Three lower bounds compared for a quadratic-plus-quartic potential in two dimensions

(a) A particle in two dimensions has H = −∇² + V with V = 9r⁴ + 2r² (ħ²/2m = 1). E₀ is its lowest energy. Bound E₀ by a solvable potential, by a factorization and by Temple's inequality.
(b) E₀ is its lowest energy with angular momentum ℓ = 1. The rest is as in (a).

Bounds are rounded outwards (lower ones down, upper ones up), and energy variances are rounded up. Gaps, percentages and ratios of misses come from the rounded numbers as printed.

(a) The ground state has no node, so work among radial states. Here ∇²ψ = ψ″ + ψ′/r, with weight r.

The harmonic potential V₀ = 9r² has levels eₙ = 3(4n + 2). Since
  V − V₀ + 11/8 = 9r⁴ − 7r² + 11/8 = 9(r² − 7/18)² + 1/72 ≥ 0
min–max gives E₀ ≥ 6 − 11/8 = 37/8.

For real W(r), integrating ‖ψ′ + Wψ‖² by parts gives H = A†A + U, with A = d/dr + W and U = V + div W − W², where div W = W′ + W/r (it is enough to treat ψ that vanish near r = 0). As A†A ≥ 0, E₀ ≥ inf U, and a number lies under U if the difference can be written with no negative term. With W = kr² + br + a, U = (9 − k²)r⁴ − 2bkr³ + (−2ak − b² + 2)r² + (3k − 2ab)r + 2b − a² + a/r, and inf U is largest near a = 0.121, b = 2.00 and k = 1.66. For W = 9r²/5 + 9r/5 + 1/5,
  div W = 27r/5 + 18/5 + 1/(5r) and W² = 81r⁴/25 + 162r³/25 + 99r²/25 + 18r/25 + 1/25
  U = 144r⁴/25 − 162r³/25 − 49r²/25 + 117r/25 + 89/25 + 1/(5r)
  r(U − 53/10) = 144r⁵/25 − 162r⁴/25 − 49r³/25 + 117r²/25 − 87r/50 + 1/5 = (r − 1/4)²[(r − 3/4)²(144r/25 + 1901/400) + (23/80)(r − 37/92)²] + (72/575)(r − 47/96)² ≥ 0
so E₀ ≥ 53/10 = 5.3.

Let E₁ be the next level in this sector. The harmonic potential V₀ = 16r² has levels eₙ = 4(4n + 2). Since
  V − V₀ + 49/9 = 9r⁴ − 14r² + 49/9 = 9(r² − 7/9)² ≥ 0
min–max gives E₁ ≥ 24 − 49/9 = 167/9. If E₁ ≥ ρ, then (H − E₀)(H − ρ) ≥ 0, so a state of mean energy η < ρ and variance σ² gives Temple's bounds η − σ²/(ρ − η) ≤ E₀ ≤ η.

For ψ = (1 + 5r²/4)φ with φ = e^(−5r²/2), (H − 5)ψ = (45r⁶/4 − 79r⁴/4 + 33r²/4)φ. Averaging over the normalized φ², ⟨rⁿ⁺²⟩/⟨rⁿ⟩ = (n + 2)/10, so ⟨r²⟩ = 1/5, ⟨r⁴⟩ = 2/25, ⟨r⁶⟩ = 6/125, ⟨r⁸⟩ = 24/625, ⟨r¹⁰⟩ = 24/625 and ⟨r¹²⟩ = 144/3125. Then
  ‖ψ‖² = ⟨25r⁴/16 + 5r²/2 + 1⟩ = 1/8 + 1/2 + 1 = 13/8
  (ψ, (H − 5)ψ) = ⟨225r⁸/16 − 215r⁶/16 − 151r⁴/16 + 33r²/4⟩ = 27/50 − 129/200 − 151/200 + 33/20 = 79/100
  ‖(H − 5)ψ‖² = ⟨2025r¹²/16 − 3555r¹⁰/8 + 9211r⁸/16 − 2607r⁶/8 + 1089r⁴/16⟩ = 729/125 − 2133/125 + 27633/1250 − 7821/500 + 1089/200 = 3387/5000
so η = 5 + (79/100)/(13/8) = 1783/325 and σ² = (3387/5000)/(13/8) − (158/325)² < 0.181. Thus E₀ ≥ 1783/325 − 0.181/(167/9 − 1783/325) > 5.4723.

So 5.4723 ≤ E₀ ≤ 5.4862, a gap of 0.25% of the zero-point energy. Numerically (uncertified) E₀ ≈ 5.48301. On the same scale the lower bounds 4.6250, 5.3000 and 5.4723 miss it by 16%, 3.3% and 0.20%, and the upper by 0.058%. Here Temple's inequality comes 0.18301/0.01071 ≈ 17 times closer than the factorization.

(b) Writing ψ = re^(iθ)f(r) makes f a radial function in 4 dimensions, with ∇²f = f″ + 3f′/r and weight r³.

The harmonic potential V₀ = 49r²/4 has levels eₙ = (7/2)(4n + 4). Since
  V − V₀ + 3 = 9r⁴ − 41r²/4 + 3 = 9(r² − 41/72)² + 47/576 ≥ 0
min–max gives E₀ ≥ 14 − 3 = 11.

For real W(r), integrating ‖f′ + Wf‖² by parts gives H = A†A + U, with A = d/dr + W and U = V + div W − W², where div W = W′ + 3W/r (it is enough to treat f that vanish near r = 0). With W = br² + ar, U = (9 − b²)r⁴ − 2abr³ + (2 − a²)r² + 5br + 4a, and inf U is largest near a = 2.94 and b = 0.983. For W = r² + 3r,
  div W = 5r + 12 and W² = r⁴ + 6r³ + 9r²
  U = 8r⁴ − 6r³ − 7r² + 5r + 12
  U − 93/8 = 8r⁴ − 6r³ − 7r² + 5r + 3/8 = r(r − 7/8)²(8r + 8) + (7/8)(r − 9/14)² + 3/224 ≥ 0
so E₀ ≥ 93/8 = 11.625.

The harmonic potential V₀ = 16r² has levels eₙ = 4(4n + 4). Since
  V − V₀ + 49/9 = 9r⁴ − 14r² + 49/9 = 9(r² − 7/9)² ≥ 0
min–max gives E₁ ≥ 32 − 49/9 = 239/9.

For f = φ = e^(−2r²), (H − 16)f = (9r⁴ − 14r²)φ. Averaging over the normalized φ², ⟨rⁿ⁺²⟩/⟨rⁿ⟩ = (n + 4)/8, so ⟨r²⟩ = 1/2, ⟨r⁴⟩ = 3/8, ⟨r⁶⟩ = 3/8 and ⟨r⁸⟩ = 15/32. Then
  (f, (H − 16)f) = ⟨9r⁴ − 14r²⟩ = 27/8 − 7 = −29/8
  ‖(H − 16)f‖² = ⟨81r⁸ − 252r⁶ + 196r⁴⟩ = 1215/32 − 189/2 + 147/2 = 543/32
so η = 16 − 29/8 = 99/8 and σ² = 543/32 − (29/8)² = 245/64. Thus E₀ ≥ 99/8 − (245/64)/(239/9 − 99/8) = 49437/4084 > 12.105.

So 12.105 ≤ E₀ ≤ 12.375, a gap of 2.2% of the height above the bottom of the well. Numerically (uncertified) E₀ ≈ 12.2768. On the same scale the lower bounds 11.000, 11.625 and 12.105 miss it by 10%, 5.3% and 1.4%, and the upper by 0.80%. Here Temple's inequality comes 0.6518/0.1718 ≈ 3.8 times closer than the factorization.